Raising a lower bound with cutting planes, one fixed square at a time: one Si–H σ bond and one lone pair of the molecule [SiH3]N=S

The molecule H₃NSSi (SMILES [SiH3]N=S). Bond lengths in Å: Si–H5 1.47. We keep 4 electrons in 5 localized RHF/6-31G* orbitals, and freeze the other 36. Filled in the mean field: 1 = σ(Si–H5), 2 = p(S). Empty: 3 = σ*(Si–H5), 4 = outer hybrid(Si) + p(S) + s(H5), 5 = outer p(S) − s(H5). Outer orbitals lie beyond the valence shells.

Let a_p and b_p remove an up and a down electron from orbital p, and E_pq = a_p†a_q + b_p†b_q. Then H = Σ h_pq E_pq + ½ Σ (pq|rs) (E_pq E_rs − δ_qr E_ps) is defined by these rounded integrals, with h_pq = h_qp and (pq|rs) = (qp|rs) = (rs|pq). Any others are set to zero. That can drop small repulsion integrals, apart from their mean field, which we add to h. With that and the rounding, this H is only a model of the active space. Energies are in millihartree.
h11 = −1470, h22 = −1170, h33 = −755, h44 = −517, h55 = −422, h12 = −2, h13 = 64, h14 = 113, h15 = −75, h23 = 6, h24 = 51, h25 = 88, h34 = 64, h35 = −61, h45 = 23
(11|11) = 594, (11|22) = 153, (11|33) = 493, (11|44) = 382, (11|55) = 238, (22|22) = 477, (22|33) = 162, (22|44) = 214, (22|55) = 311, (33|33) = 459, (33|44) = 331, (33|55) = 222, (44|44) = 307, (44|55) = 239, (55|55) = 262
(13|13) = 113, (14|14) = 63, (15|15) = 24, (24|24) = 21, (25|25) = 47, (34|34) = 26, (35|35) = 10, (45|45) = 97
(11|13) = −80, (11|14) = −110, (11|15) = 64, (11|23) = −10, (11|24) = 2, (11|25) = −5, (11|34) = 26, (11|35) = −14, (11|45) = −145, (22|13) = 8, (22|14) = −2, (22|15) = 6, (22|23) = 10, (22|24) = −56, (22|25) = −79, (22|34) = 2, (22|35) = −2, (22|45) = 107, (33|13) = −61, (33|14) = −84, (33|15) = 48, (33|23) = −9, (33|25) = −7, (33|34) = 26, (33|35) = −17, (33|45) = −109, (44|13) = −52, (44|14) = −42, (44|15) = 26, (44|23) = −3, (44|24) = −7, (44|25) = −17, (44|34) = 10, (44|35) = −4, (44|45) = −66, (55|13) = −17, (55|14) = −17, (55|15) = 12, (55|23) = 3, (55|24) = −25, (55|25) = −37, (55|34) = 4, (55|35) = −2, (55|45) = 27
(12|13) = −3, (13|14) = 14, (13|15) = −7, (13|34) = −33, (13|35) = 17, (13|45) = 37, (14|15) = −38, (14|23) = 2, (14|34) = −18, (14|35) = 12, (14|45) = 26, (15|34) = 11, (15|35) = −7, (15|45) = −13, (23|25) = −2, (23|45) = 7, (24|25) = 31, (24|35) = 2, (24|45) = −17, (25|35) = 2, (25|45) = −21, (34|35) = −15, (34|45) = −5, (35|45) = 2

E₀ is the lowest energy of this finite-basis H for 4 electrons with total spin 0. ⟨H⟩ is linear in the moments γ_pq = ⟨E_pq⟩ and Γ(pq|rs) = ⟨E_pq E_rs⟩ − δ_qr γ_ps, the spin-free one- and two-electron reduced density matrices (RDMs). As H is real, we can take the state to be real, with γ_pq = γ_qp and Γ(pq|rs) = Γ(rs|pq) = Γ(qp|sr). Minimizing ⟨H⟩ over all values of the moments that meet a chosen set of necessary conditions is a semidefinite program, and gives a lower bound (the variational 2-RDM method, or bootstrap).

Our operators are the excitations E_pq, the triplet excitations M_pq = √6 b_p†a_q, the singlet pairs S_pq = b_q a_p + b_p a_q, the triplet pairs T_pq = √6 a_q a_p, the hole pairs S† and T†, and c_p = √2 a_p and c†. The square roots only clear fractions. Averaging a state over all directions of its spin leaves γ and Γ unchanged, so we always do so, for trial states too. Then γ and Γ determine the averages of our operators' products. Normal ordering gives
⟨E_pq†E_rs⟩ = δ_pr γ_qs + Γ(qp|rs)
⟨M_pq†M_rs⟩ = 3δ_pr γ_qs − Γ(qp|rs) − 2Γ(qs|rp)
⟨S_pq†S_rs⟩ = Γ(pr|qs) + Γ(ps|qr)
⟨T_pq†T_rs⟩ = Γ(pr|qs) − Γ(ps|qr)
For holes, add 2δ_pq w_rs + 2δ_rs w_pq − δ_ps w_rq − δ_rq w_ps to each Γ(pq|rs), where w = δ − γ.

The N-representability conditions that we impose are:
- Sum rules, two for the number of electrons and one for the total spin: Σ γ_pp = 4, Σ_r Γ(pq|rr) = 3γ_pq and Σ_r Γ(pr|rq) = 0.
- Box bounds: 0 ≤ γ_pp ≤ 2, 0 ≤ Γ(pp|qq) ≤ 4, and any other γ is within ±1 and Γ within ±2.
- ⟨A†A⟩ ≥ 0 for each single operator A above.
- The square O†O has ⟨O†O⟩ ≥ 0 for every real combination O of the operators in a chosen basis, so that their moment matrix ⟨A†B⟩ is positive semidefinite. It has a block for each type of operator, and the constant 1 counts as type E. Complete blocks give the P (S, T), Q (S†, T†) and G (E, M) conditions.

This H is small enough to diagonalize, so we do that first. To make a trial state, we take the main kets of the exact lowest state, and optimize and round their amplitudes. This trial state, which we don't normalize, gives an upper bound. In its kets, pq creates the singlet pair a_p†b_q† + a_q†b_p†, and pp creates a_p†b_p†.
ψ = 500|11 22⟩ − 41|22 33⟩ − 18|22 44⟩ − 17|11 55⟩ − 12|11 45⟩ + 10|22 45⟩ − 8|11 44⟩ − 6|22 55⟩ + |33 45⟩ + |33 55⟩
Its energy is U ≈ −3613.933, and its correlation energy, counted from its first ket, is 16.9. The orbitals hold 1.98, 1.99, 0.01, 0.01 and 0.00 electrons, each rounded separately. By the gap we mean U minus the lower bound, and by a gain or loss a rise or fall of the lower bound. We also solve with complete blocks beforehand, and use that bound and E₀ to judge our progress and decide when to stop.

We start with the operators that act only within orbitals {1, 3}, {2, 5} or {4}:
Complete blocks: c, c†
Block E: 1, E11, E13, E22, E25, E31, E33, E44, E52, E55
Block M: M11, M13, M22, M25, M31, M33, M44, M52, M55
Block S: S11, S13, S22, S25, S33, S44, S55
Block S†: S11†, S13†, S22†, S25†, S33†, S44†, S55†
Block T: T13, T25
Block T†: T13†, T25†
The bound is then −9179.

Instead of enlarging the basis, we now add cutting planes: single conditions ⟨O†O⟩ ≥ 0, in which O has up to 5 terms with fixed coefficients. The most violated cut on a few operators is the lowest eigenvector of their moment matrix at the minimizer. We also try 1 − θ times that matrix plus θ times the trial state's, which favours an O that nearly annihilates ψ. The eigenvectors are scaled and rounded to integers.

If the square averages to −v at the minimizer and to s in ψ, then moving the minimizer a fraction v/(v + s) of the way to ψ satisfies the cut. So its gain has the ceiling gap × v/(v + s). At each step we search all the operators, in the basis or not, for small sets that give a violated cut, and shortlist up to ten by cheap estimates that use ψ. We make their cuts for θ = 0, 0.5, 0.8 and 0.95, and discard any that the minimizer satisfies. We try the rest by solving again, and keep the best. Those that we show or work through are picked afterwards: the winner, and a random sample that favours cuts from the same set. Choices are made before rounding, and ties or very near ties are broken arbitrarily. Gains, losses and computed bounds follow from the rounded gaps, so a very small gain or loss shows as zero. Moments, matrix entries, weights and other diagnostics are each rounded from unrounded values, so they can disagree in the last digits, or show as zero when small. Numbers are computed in floating point unless they are called proved. Proved bounds are rounded outwards, and the windows between them come from the printed numbers. By the minimizer we mean the optimal moments, taken near their analytic centre if they aren't unique.

Steps 1 to 7, showing only what we keep:
step | gap | θ | O | ⟨O†O⟩ | in ψ | ceiling | gain
1 | 5565 | 0.95 | 3 S14† − 3 S15† − 2 S11† + 2 S13† − S34† | −318 | 2.4 | 5523 | 760
2 | 4805 | 0 | M22 + M24 − M45 − M54 + M55 | −73 | <0.1 | 4805 | 811
3 | 3994 | 0.5 | 2 S11† − 2 S14† + S33† − S35† − S45† | −117 | 6.5 | 3784 | 451
4 | 3543 | 0 | S13 − S34 + S35 | −24 | <0.1 | 3543 | 287
5 | 3256 | 0 | T24 + T25 | −8.0 | <0.01 | 3256 | 364
6 | 2892 | 0 | S24† + S25† | −7.9 | <0.01 | 2892 | 437
7 | 2455 | 0 | E14 − E15 − E43 + E45 + E54 | −32 | <0.1 | 2455 | 263

The dual solution is a certificate: it writes ⟨H⟩ as the bound plus nonnegative terms, such as weighted squares. A term's slack is its value in ψ, so the slacks add up to the gap and show where the bound, or ψ, falls short. In a tight certificate, an operator's square can therefore have a large weight only if the operator nearly annihilates ψ. A certificate's split into squares isn't unique, so squares that we quote in different places can come from different splits.

Step 8. The gap is 2192. We try 12 cuts, and show 4.
Slack in each block or other part of the certificate, leaving out any that rounds to zero: box bounds 2117, E 1, cuts 48, S 3, S† 3, c 18, c† 2.
The minimizer has Γ(13|51) = −2 (0.00 in ψ; coefficient −14 in ⟨H⟩, counting every term with this moment) and Γ(11|35) = −2 (0.00 in ψ; coefficient −28 in ⟨H⟩). For A = M11 and B = M35,
⟨A†A⟩ = 3γ11 − 3Γ(11|11) = 0.01
⟨A†B⟩ = −Γ(11|35) − 2Γ(13|51) = 6, ⟨B†B⟩ = 3γ55 − 2Γ(33|55) − Γ(35|53) = 0.00
In ψ, these entries are 0; 0, 0.01.
θ | O | ⟨O†O⟩ | in ψ | ceiling | gain
0 | A − B | −12 | <0.1 | 2192 | 105
0 | M14 − M35 + M44 − M45 | −62 | <0.1 | 2192 | 207
0.5 | S14 − S15 − S33 + S45 | −38 | <0.1 | 2192 | 69
0.8 | 2 S11† − 2 S22† − 2 S23† + S35† − S45† | −139 | 3.5 | 2138 | 85
We keep the square of M14 − M35 + M44 − M45. Since M45 takes an electron from the nearly empty outer p(S) − s(H5), it nearly annihilates ψ, and its square averages to only 0.0077 there.

Step 9. The gap is 1985. We try 14 cuts, and show 4.
The minimizer has Γ(33|34) = −2 (0.00 in ψ; coefficient 52 in ⟨H⟩) and Γ(33|35) = 2 (0.00 in ψ; coefficient −34 in ⟨H⟩). For A = M11, B = M33, C = M43 and D = M53,
⟨A†A⟩ = 3γ11 − 3Γ(11|11) = 0.00
⟨A†B⟩ = −Γ(11|33) − 2Γ(13|31) = 0.00, ⟨B†B⟩ = 3γ33 − 3Γ(33|33) = 0.00
⟨A†C⟩ = −Γ(11|34) − 2Γ(13|41) = −6, ⟨B†C⟩ = −3Γ(33|34) = 6, ⟨C†C⟩ = 3γ33 − 2Γ(33|44) − Γ(34|43) = 0.03
⟨A†D⟩ = −Γ(11|35) − 2Γ(13|51) = 6, ⟨B†D⟩ = −3Γ(33|35) = −6, ⟨C†D⟩ = −2Γ(33|45) − Γ(34|53) = 5.99, ⟨D†D⟩ = 3γ33 − 2Γ(33|55) − Γ(35|53) = 0.01
In ψ, these entries are 0; 0, 0; 0, 0, 0.04; 0, 0, 0.00, 0.04.
θ | O | ⟨O†O⟩ | in ψ | ceiling | gain
0 | A − B + C − D | −60 | 0.1 | 1982 | 159
0.5 | E14 − E15 + E23 − E33 + E41 | −30 | 1.8 | 1873 | 145
0.95 | 6 E34 − 5 E15 + 4 E35 − E31 + E41 | −313 | 3.9 | 1961 | 35
0 | M11 − M53 | −12 | <0.1 | 1985 | 98
We keep the square of M11 − M33 + M43 − M53. Since M53 takes an electron from the nearly empty σ*(Si–H5), it nearly annihilates ψ, and its square averages to only 0.040 there.

Step 10. The gap is 1826. We try 18 cuts, and show 6.
Terms with most slack, taking at most one from each block: 62(2 + Γ(24|25)) has 121; 60(2 − Γ(14|33)) has 120.
The minimizer has Γ(24|25) = −2 (−0.05 in ψ; coefficient 62 in ⟨H⟩). For A = S22† and B = S45†,
⟨A†A⟩ = 4 − 4γ22 + 2Γ(22|22) = 0.01
⟨A†B⟩ = 2Γ(24|25) = −4, ⟨B†B⟩ = 2 − γ44 − γ55 + Γ(44|55) + Γ(45|54) = 1.91
In ψ, these entries are 0.01; −0.096, 1.994.
θ | O | ⟨O†O⟩ | in ψ | ceiling | gain
0 | A + B | −6.1 | 1.8 | 1410 | 94
0.5 | 2A + B | −14 | 1.7 | 1628 | 109
0.95 | 6A + B | −46 | 1.2 | 1780 | 118
0 | E13 − E34 + E35 + E54 | −24 | <0.1 | 1826 | 102
0 | M22 + M35 + M43 | −36 | 0.1 | 1821 | 31
0.5 | S15 + S33 | −8.0 | 0.03 | 1819 | 68
We keep the square of 6 S22† + S45†.

Step 11. The gap is 1708. We try 14 cuts, and show 5.
The minimizer has Γ(13|53) = −2 (0.00 in ψ; coefficient 34 in ⟨H⟩). For A = M13 and B = M35,
⟨A†A⟩ = 3γ33 − 2Γ(11|33) − Γ(13|31) = 0.03
⟨A†B⟩ = −3Γ(13|53) = 6, ⟨B†B⟩ = 3γ55 − 2Γ(33|55) − Γ(35|53) = 0.01
In ψ, these entries are 0.04; 0, 0.01.
θ | O | ⟨O†O⟩ | in ψ | ceiling | gain
0 | A − B | −12 | 0.1 | 1694 | 68
0 | E11 − E14 − E22 + E51 − E54 | −27 | 1.9 | 1596 | 122
0.95 | E13 + E43 − E53 + E54 | −24 | <0.1 | 1708 | 61
0 | E13 + E43 + E54 | −12 | <0.1 | 1708 | 90
0 | M11 − M22 + M23 − M35 − M43 | −89 | 0.1 | 1706 | 79
We keep the square of E11 − E14 − E22 + E51 − E54. To see why E11 and E22 go together, note that E11|11 22⟩ = E22|11 22⟩. So this ket of ψ is annihilated by E11 − E22. Its square averages to 0.046 in ψ, against 4.0 for E11 alone.

Step 12. The gap is 1586. We try 13 cuts, and show 5.
The minimizer has Γ(13|53) = −2 (0.00 in ψ; coefficient 34 in ⟨H⟩). For A = E13 and B = E35,
⟨A†A⟩ = γ33 + Γ(13|31) = 0.02
⟨A†B⟩ = Γ(13|53) = −2, ⟨B†B⟩ = γ55 + Γ(35|53) = 0.04
In ψ, these entries are 0.01; 0, 0.005.
θ | O | ⟨O†O⟩ | in ψ | ceiling | gain
0 | A + B | −3.9 | 0.02 | 1578 | 66
0 | E14 − E15 − E31 − E33 − E45 | −30 | 2.0 | 1487 | 86
0 | M11 − M22 + M23 − M35 − M43 | −92 | 0.1 | 1584 | 87
0.5 | M13 − M14 − M15 + M55 | −58 | <0.1 | 1586 | 66
0 | S14 − S15 | −7.9 | <0.01 | 1586 | 41
We keep the square of M11 − M22 + M23 − M35 − M43.

Step 13. The gap is 1499. We try 14 cuts, and show 5.
Slack by part: box bounds 1400, E 3, cuts 70, M 1, S 5, S† 2, c 13, c† 5.
The minimizer has Γ(25|45) = 2 (0.00 in ψ; coefficient −42 in ⟨H⟩). For A = S24 and B = S55,
⟨A†A⟩ = Γ(22|44) + Γ(24|42) = 0.08
⟨A†B⟩ = 2Γ(25|45) = 4, ⟨B†B⟩ = 2Γ(55|55) = 0.11
In ψ, these entries are 0.00; 0, 0.01.
θ | O | ⟨O†O⟩ | in ψ | ceiling | gain
0 | A − B | −7.8 | 0.01 | 1497 | 82
0 | E13 + E54 | −3.9 | 0.02 | 1491 | 104
0.8 | 2 E14 − 2 E15 + 2 E23 − 2 E33 + E41 | −103 | 1.7 | 1475 | 87
0 | M14 + M15 + M54 − M55 | −68 | <0.1 | 1499 | 41
0 | S14 − S15 − S33 | −24 | <0.1 | 1499 | 168
We keep the square of S14 − S15 − S33.

Step 14. The gap is 1331. We try 17 cuts, and show 4.
The minimizer has Γ(13|45) = −2 (0.00 in ψ; coefficient 74 in ⟨H⟩). For A = E13 and B = E54,
⟨A†A⟩ = γ33 + Γ(13|31) = 0.02
⟨A†B⟩ = Γ(13|45) = −2, ⟨B†B⟩ = γ44 + Γ(45|54) = 0.07
In ψ, these entries are 0.01; 0, 0.01.
θ | O | ⟨O†O⟩ | in ψ | ceiling | gain
0 | A + B | −3.9 | 0.02 | 1324 | 113
0 | E13 + E43 + E51 + E54 | −21 | 2.0 | 1215 | 85
0.95 | M14 − M55 | −12 | <0.1 | 1331 | 80
0.8 | M15 − M45 | −12 | <0.1 | 1331 | 76
We keep the square of E13 + E54.

Step 15. The gap is 1218. We try 8 cuts, and show 3.
The minimizer has Γ(25|45) = 2 (0.00 in ψ; coefficient −42 in ⟨H⟩). For A = S24 and B = S55,
⟨A†A⟩ = Γ(22|44) + Γ(24|42) = 0.07
⟨A†B⟩ = 2Γ(25|45) = 4, ⟨B†B⟩ = 2Γ(55|55) = 0.13
In ψ, these entries are 0.00; 0, 0.01.
θ | O | ⟨O†O⟩ | in ψ | ceiling | gain
0 | A − B | −7.8 | 0.01 | 1216 | 82
0.5 | E11 − E22 − E32 + E34 − E54 | −30 | 2.0 | 1142 | 90
0 | S15 + S45 | −7.9 | 0.01 | 1216 | 95
We keep the square of S15 + S45.

Step 16. The gap is 1123. We try 14 cuts, and show 4.
The minimizer has Γ(12|25) = −2 (0.00 in ψ; coefficient 0 in ⟨H⟩). For A = E21 and B = E25,
⟨A†A⟩ = γ11 + Γ(12|21) = 0.07
⟨A†B⟩ = γ15 + Γ(12|25) = −2.39, ⟨B†B⟩ = γ55 + Γ(25|52) = 0.08
In ψ, these entries are 0.01; 0, 0.00.
θ | O | ⟨O†O⟩ | in ψ | ceiling | gain
0 | A + B | −4.6 | 0.01 | 1121 | 46
0.8 | 2 E13 − 2 E14 − 2 E53 + E43 + E51 | −78 | 2.0 | 1095 | 105
0.8 | E14 + E53 | −3.9 | 0.02 | 1117 | 47
0.8 | M15 − M22 | −12 | <0.1 | 1123 | 62
We keep the square of 2 E13 − 2 E14 − 2 E53 + E43 + E51.

Step 17. The gap is 1018. We try 13 cuts, and show 7.
Slack by part: box bounds 922, E 4, cuts 64, M 1, S 5, S† 4, c 13, c† 5.
Terms with most slack: 42(2 − Γ(25|45)) has 84; 37(2 + Γ(13|54)) has 74; 34(2 − Γ(14|33)) has 67.
The minimizer has Γ(24|55) = 2 (0.00 in ψ; coefficient −50 in ⟨H⟩) and Γ(25|54) = −2 (0.00 in ψ; coefficient −42 in ⟨H⟩). For A = T25 and B = T45,
⟨A†A⟩ = Γ(22|55) − Γ(25|52) = 0.04
⟨A†B⟩ = Γ(24|55) − Γ(25|54) = 4, ⟨B†B⟩ = Γ(44|55) − Γ(45|54) = 0
In ψ, these entries are 0.00; 0, 0.
θ | O | ⟨O†O⟩ | in ψ | ceiling | gain
0 | A − B | −8.0 | <0.01 | 1018 | 29
0 | E13 + E14 − E35 + E45 + E53 | −35 | <0.1 | 1018 | 69
0.5 | E13 + E45 | −3.9 | 0.02 | 1013 | 73
0.8 | 3 E23 − 3 E33 + 2 E14 − 2 E43 + E22 | −156 | 4.1 | 992 | 87
0 | M13 − M25 + M35 + M43 − M54 | −88 | 0.1 | 1017 | 69
0 | M25 − M35 − M43 + M54 | −60 | 0.1 | 1016 | 37
0.5 | 2 S24† − S55† | −12 | 4.0 | 764 | 63
We keep the square of 3 E23 − 3 E33 + 2 E14 − 2 E43 + E22.

Step 18. The gap is 931. We try 10 cuts, and show 5.
The minimizer has Γ(12|25) = −2 (0.00 in ψ; coefficient 0 in ⟨H⟩) and Γ(15|22) = −2 (0.00 in ψ; coefficient 12 in ⟨H⟩). For A = M15 and B = M22,
⟨A†A⟩ = 3γ55 − 2Γ(11|55) − Γ(15|51) = 0
⟨A†B⟩ = −2Γ(12|25) − Γ(15|22) = 6, ⟨B†B⟩ = 3γ22 − 3Γ(22|22) = 0.05
In ψ, these entries are 0.00; 0, 0.
θ | O | ⟨O†O⟩ | in ψ | ceiling | gain
0 | A − B | −12 | <0.1 | 931 | 25
0.8 | E13 + E45 | −3.9 | 0.02 | 926 | 74
0 | E23 + E43 + E54 + E55 | −21 | <0.1 | 931 | 69
0 | S24 − S55 | −7.8 | 0.01 | 930 | 81
0.95 | 15 S24† − S55† | −99 | 4.8 | 888 | 34
We keep the square of S24 − S55.

Step 19, showing only what we keep:
step | gap | θ | O | ⟨O†O⟩ | in ψ | ceiling | gain
19 | 850 | 0 | E13 + E45 | −3.8 | 0.02 | 846 | 73

With 19 cuts, the bound is −4391 and the gap is 777. We stop here to keep the program small. These are the cuts' weights in the final certificate, and what each is now worth:
step | gain when added | weight now | loss if removed now
1 | 760 | 3.4 | 782
2 | 811 | 17 | 701
3 | 451 | 3.3 | 270
4 | 287 | 30 | 650
5 | 364 | 103 | 768
6 | 437 | 49 | 378
7 | 263 | 13 | 261
8 | 207 | 3.8 | 117
9 | 159 | 3.6 | 151
10 | 118 | 2.6 | 111
11 | 122 | 13 | 224
12 | 87 | 2.8 | 182
13 | 168 | 10 | 206
14 | 113 | 30 | 115
15 | 95 | 13 | 95
16 | 105 | 2.0 | 91
17 | 87 | 0.89 | 87
18 | 81 | 10 | 80
19 | 73 | 19 | 73
Putting the cuts' terms into the basis instead (29 more operators), so that the solver can choose the coefficients, leaves a gap of 17.00.

Completing every block, which gives all of P, Q and G, would leave a gap of 0.141. Adding the T1 and T2 conditions as well, ⟨O†O + OO†⟩ ≥ 0 for every cubic O, would leave 0.094.

The sum-of-squares certificate for the conditions that we chose, rounded to rational numbers and verified in exact arithmetic, proves E₀ ≥ −4391.

With the trial state, we have proved −4391 ≤ E₀ ≤ −3613, a window of 778, or 46 times ψ's correlation energy. Our earlier diagonalization gave E₀ ≈ −3614, so the lower bound is off by 777 and the upper by 1.